Weighted cluster bounds for the t–J model on a chain with triangles, 7-rings and four sites per cell at n = 5/8

Spin-½ electrons move on an infinite one-dimensional lattice with sites A, B, C and D in each cell, and the operators c are projected so that no site is doubly occupied. Each cell's bonds, with the far end's cell offset in brackets, are of four types:
  α: B–C, C–D
  β: B–D
  γ: A–B(1), D–A(1)
  δ: B–D(1)
Coordination numbers are 2 for A and C, and 4 for B and D.

  H = Σ_bonds [−t T_ij + J(S_i·S_j − (1/4) n_i n_j)],

with T_ij = Σ_σ (c†_iσ c_jσ + h.c.), n_i = n_i↑ + n_i↓ and S_i the spin at i. Here t = −1 and J = 0.4. There are n = 5/8 electrons per site, or 5/2 per cell, and e is the ground-state energy per site. How well do clusters of 2 to 10 sites bound e from below?

Bounds are rounded outwards (lower ones down, upper ones up), and levels are rounded down unless marked “about”; a tiny safety margin can shift even round values. Unless stated otherwise, gaps and percentages come from the printed numbers.

Single bonds. Sharing each site's terms equally among its bonds writes H − μ Σ n_i, with μ = 1.6, as a sum of two-site operators h.
  α, 2 per cell (1 = B, 2 = C): h = T_12 + 0.4 S_1·S_2 − 0.1 n_1 n_2 − 0.4 n_1 − 0.8 n_2. With N = 0 to 2 electrons the lowest levels are 0, −0.6 − 0.2√26 ≥ −1.6199 and −1.6.
  β, 1 per cell (1 = B, 2 = D): h = T_12 + 0.4 S_1·S_2 − 0.1 n_1 n_2 − 0.4(n_1 + n_2). The levels are 0, −1.4 and −1.2.
  γ, 2 per cell (1 = A, 2 = B): h = T_12 + 0.4 S_1·S_2 − 0.1 n_1 n_2 − 0.8 n_1 − 0.4 n_2. The levels are 0, −0.6 − 0.2√26 ≥ −1.6199 and −1.6.
  δ, 1 per cell (1 = B, 2 = D): the same h as β.
A cell has ⟨Σ n_i⟩ = 2.5, so e ≥ [2 × (−1.6199) − 1.4 + 2 × (−1.6199) − 1.4 + 1.6 × 2.5]/4 = −1.3199.

Upper bounds come from trial states. Uncorrelated sites, filled at random, have energy −15/256. A Fermi sea with one fixed spin direction on each site (a net spin of 0.31 per site) gives e ≤ −0.7121. Matrix-product states of bond dimension 16, 40 and 100 give e ≤ −0.7472, −0.7673 and −0.7773. A gap is the distance from a lower bound to −0.7773, relative to the energy −15/256 + 0.7773 ≈ 0.7187 gained over the uncorrelated sites.

Anderson's clusters. Averaging a ground state over the lattice's symmetries keeps its energy and gives equivalent terms equal means. The equivalent sites are B ~ D. So if a cluster operator h has the same total coefficient, for each type of term, as one cell of H − μ Σ n_i, then 4e − 2.5μ = ⟨h⟩, which is at least the lowest level λ of h over all sectors of particle number and Sᶻ. Each bound has its own best μ, and a cluster's means refer to a mixture of the lowest states of h with the right density. Several clusters (I, II, …) may share h, and then their λ add. In equal sharing, each of them counts once for every symmetric copy that it has per cell. The table gives the lower bound on e when each total is shared equally, and when the shares are optimized. Sites are named by position, so B1 is site B of cell 1.
row | sites | shape | bonds | largest sector | equal weights | optimized | gap | seconds
(a) | B0 C0 D0; A0 B1 D2 | triangle; path | 2α 1β; 1γ 1δ | 6 | −1.1129 | −1.0976 | 45% | <0.1
(b) | A0 B1 C1 D1; B0 C0 D0 D1 | triangle, one dangling site; triangle, one dangling site | 2α 1β 1γ; 2α 1β 1δ | 12 | −1.0256 | −0.9731 | 27% | 0.2
(c) | A0 B0 B1 C1 D1 | triangle, two dangling sites | 2α 1β 1γ 1δ | 30 | −0.9699 | −0.9655 | 26% | 0.1
(d) | A0 B1 C1 D1 D2 | triangle, two dangling sites | 2α 1β 1γ 1δ | 30 | −0.9570 | −0.9146 | 19% | 0.1
(e) | A0 B0 C0 D0 B1 D1 | triangle, three dangling sites | 2α 2β 1γ 1δ | 90 | −1.0628 | −1.0160 | 33% | 0.2
(f) | B0 B1 C1 D1 A2 B3 | triangle, three dangling sites | 2α 1β 2γ 1δ | 90 | −0.9371 | −0.8748 | 14% | 0.2
(g) | A0 B0 C0 D0 B1 C1 D1 | two triangles, one dangling site | 4α 2β 1γ 1δ | 210 | −0.9989 | −0.9549 | 25% | 0.5
(h) | A0 B0 B1 C1 D1 A2 D2 | triangle, four dangling sites | 2α 1β 2γ 2δ | 210 | −0.8868 | −0.8858 | 15% | 0.2
(i) | A0 B0 C0 D0 A1 B1 C1 D1 | two triangles, two dangling sites | 4α 2β 2γ 1δ | 560 | −0.9547 | −0.9537 | 25% | 0.4
(j) | A0 B1 C1 D1 B2 C2 D2 A3 | two triangles, two dangling sites | 4α 2β 2γ 1δ | 560 | −0.8949 | −0.8500 | 10% | 0.5
(k) | B0 C0 D0 A1 B1 C1 D1 B2 D2 | two triangles, 7-ring | 4α 3β 2γ 2δ | 1680 | −0.9369 | −0.9179 | 20% | 3
(l) | A0 B1 C1 D1 B2 C2 D2 A3 B4 | two triangles, three dangling sites | 4α 2β 3γ 1δ | 1680 | −0.9012 | −0.8421 | 9.0% | 4
(m) | B0 C0 D0 A1 B1 C1 D1 B2 C2 D2 | three triangles, 7-ring | 6α 3β 2γ 2δ | 4200 | −0.9072 | −0.8959 | 17% | 6
(n) | A0 B0 B1 C1 D1 A2 B2 C2 D2 A3 | two triangles, four dangling sites | 4α 2β 3γ 2δ | 4200 | −0.8920 | −0.8432 | 9.2% | 24
With equal weights (e), (g), (i), (j), (k), (l), (m) and (n) each lose to some smaller cluster. Optimized, (f) with 6 sites beats every equal-weight row. At equal size, optimized (h) beats (g), (l) beats (k) and (n) beats (m) despite having fewer bonds.

Number the sites as listed, from 1. Row (a) has bonds α 12 23, β 13 in I and γ 12, δ 23 in II. Its optimized weights, at μ = −0.28, round to
  h on I = 2(T_12 + T_23)/2 + T_13 + 0.8(S_1·S_2 + S_2·S_3)/2 + 0.4 S_1·S_3 − 0.2(n_1 n_2 + n_2 n_3)/2 − 0.1 n_1 n_3 + 0.94(n_1 + n_3)/2 + 0.28 n_2.
  h on II = 2 T_12 + T_23 + 0.8 S_1·S_2 + 0.4 S_2·S_3 − 0.2 n_1 n_2 − 0.1 n_2 n_3 + 0.28 n_1 − 0.71 n_2 + 0.33 n_3.
With 0, 1, 2, … electrons the lowest levels are about 0.00, −0.66, −1.189, 0.62 on I; 0.00, −2.501, −2.501, −1.05 on II. The proved minima give e ≥ [−1.1893 − 2.5014 − 0.28 × 2.5]/4 ≥ −1.0977. A separate certificate, not shown, has less rounded coefficients, and its own minima over all particle numbers give −1.0976.

Row (d) has bonds α 23 34, β 24, γ 12, δ 25. Its optimized weights, at μ = 0.12, round to
  h = 1.5 T_23 + 0.5 T_34 + T_24 + 2 T_12 + T_25 + 0.14 S_2·S_3 + 0.66 S_3·S_4 + 0.4 S_2·S_4 + 0.8 S_1·S_2 + 0.4 S_2·S_5 + 0.56 n_2 n_3 − 0.76 n_3 n_4 − 0.1 n_2 n_4 − 0.2 n_1 n_2 − 0.1 n_2 n_5 − 0.12 n_1 − 0.93 n_2 + 0.72 n_4 − 0.03 n_5 − 0.12 n_3.
The levels are about 0.00, −3.33, −3.956, −3.958, −3.963, −2.23. The proved minimum gives e ≥ [−3.9633 + 0.12 × 2.5]/4 ≥ −0.9159. A separate certificate with less rounded coefficients gives −0.9146.

Row (f) has bonds α 23 34, β 24, γ 45 56, δ 14. Its optimized weights, at μ = 0.1, round to
  h = 0.66 T_23 + 1.34 T_34 + T_24 + 1.53 T_45 + 0.47 T_56 + T_14 + 0.68 S_2·S_3 + 0.12 S_3·S_4 + 0.4 S_2·S_4 + 0.35 S_4·S_5 + 0.45 S_5·S_6 + 0.4 S_1·S_4 − 0.9 n_2 n_3 + 0.7 n_3 n_4 − 0.1 n_2 n_4 − 0.1 n_4 n_5 − 0.1 n_5 n_6 − 0.1 n_1 n_4 − 0.1 n_5 + 0.01 n_1 + 0.8 n_2 − 1.09 n_4 + 0.08 n_6 − 0.1 n_3.
The levels are about 0.00, −3.00, −3.61, −3.748, −3.750, −3.67, −2.20. The proved minimum gives e ≥ [−3.7501 + 0.1 × 2.5]/4 ≥ −0.8751. A separate certificate with less rounded coefficients gives −0.8748.

Row (j) has bonds α 23 34 56 67, β 24 57, γ 12 78, δ 27. In its certificate, at μ = 0.03, h is the sum over rows of the coefficient times the average of the operators.
operators | equal share | mean at equal shares (uncertified) | optimized coefficient, rounded
T_ij on α bonds, total 2:
  T_23, T_67 | 1/2 | −0.36 | 1.37
  T_34, T_56 | 1/2 | −0.74 | 0.63
S_i·S_j on α bonds, total 0.8:
  S_2·S_3, S_6·S_7 | 1/2 | −0.02 | 0.24
  S_3·S_4, S_5·S_6 | 1/2 | 0.06 | 0.56
n_i n_j on α bonds, total −0.2:
  n_2 n_3, n_6 n_7 | 1/2 | 0.34 | 0.73
  n_3 n_4, n_5 n_6 | 1/2 | 0.26 | −0.93
n_i on B and D, total −0.06:
  n_2, n_7 | 1/2 | 0.59 | −0.91
  n_4, n_5 | 1/2 | 0.63 | 0.85
The terms that leave no choice add (T_24 + T_57)/2 + 2(T_12 + T_78)/2 + T_27 + 0.4(S_2·S_4 + S_5·S_7)/2 − 0.1(n_2 n_4 + n_5 n_7)/2 + 0.8(S_1·S_2 + S_7·S_8)/2 − 0.2(n_1 n_2 + n_7 n_8)/2 + 0.4 S_2·S_7 − 0.1 n_2 n_7 − 0.03(n_1 + n_8)/2 − 0.03(n_3 + n_6)/2.
The levels are about 0.00, −2.19, −3.37, −3.437, −3.468, −3.475, −3.470, −3.00, −1.79. The proved minimum gives e ≥ [−3.4748 + 0.03 × 2.5]/4 ≥ −0.8500. Equal weights let ⟨T_23⟩ exceed ⟨T_34⟩ by 0.38, and the optimum brings both to about −0.48.

Reweighting (j) gains 0.0449, or 38% of its gap at equal weights. By the unrounded bounds of separate runs, reweighting only T_ij gives 65% of that gain, only S_i·S_j gives 12%, only n_i n_j gives 7% and only n_i gives 1%. Reweighting all but T_ij gives 89%, all but S_i·S_j gives 91%, all but n_i n_j gives 96% and all but n_i gives 91%.

The gap 0.0727 of (j) splits among the terms of H by the difference of their uncertified means:
term | coefficient per site | mean in the bound | in the best trial state | part of the gap
T_ij on α bonds | 0.5 | −0.483 | −0.523 | −0.020
T_ij on β bonds | 0.25 | −0.374 | −0.394 | −0.005
T_ij on γ bonds | 0.5 | −0.649 | −0.503 | 0.073
T_ij on δ bonds | 0.25 | −0.425 | −0.370 | 0.014
S_i·S_j on α bonds | 0.2 | −0.003 | 0.021 | 0.005
n_i n_j on α bonds | −0.05 | 0.376 | 0.350 | 0.001
S_i·S_j on β bonds | 0.1 | −0.040 | −0.003 | 0.004
n_i n_j on β bonds | −0.025 | 0.303 | 0.328 | −0.001
S_i·S_j on γ bonds | 0.2 | −0.124 | −0.086 | 0.008
n_i n_j on γ bonds | −0.05 | 0.245 | 0.302 | −0.003
S_i·S_j on δ bonds | 0.1 | −0.086 | −0.109 | −0.002
n_i n_j on δ bonds | −0.025 | 0.301 | 0.341 | −0.001

Result: −0.8421 ≤ e ≤ −0.7773, a gap of 9.0%. The lower bound comes from row (l), by a separate certificate that is not shown. The best mean-field energy found, −0.7121, is too high by 0.0652 to 0.1300.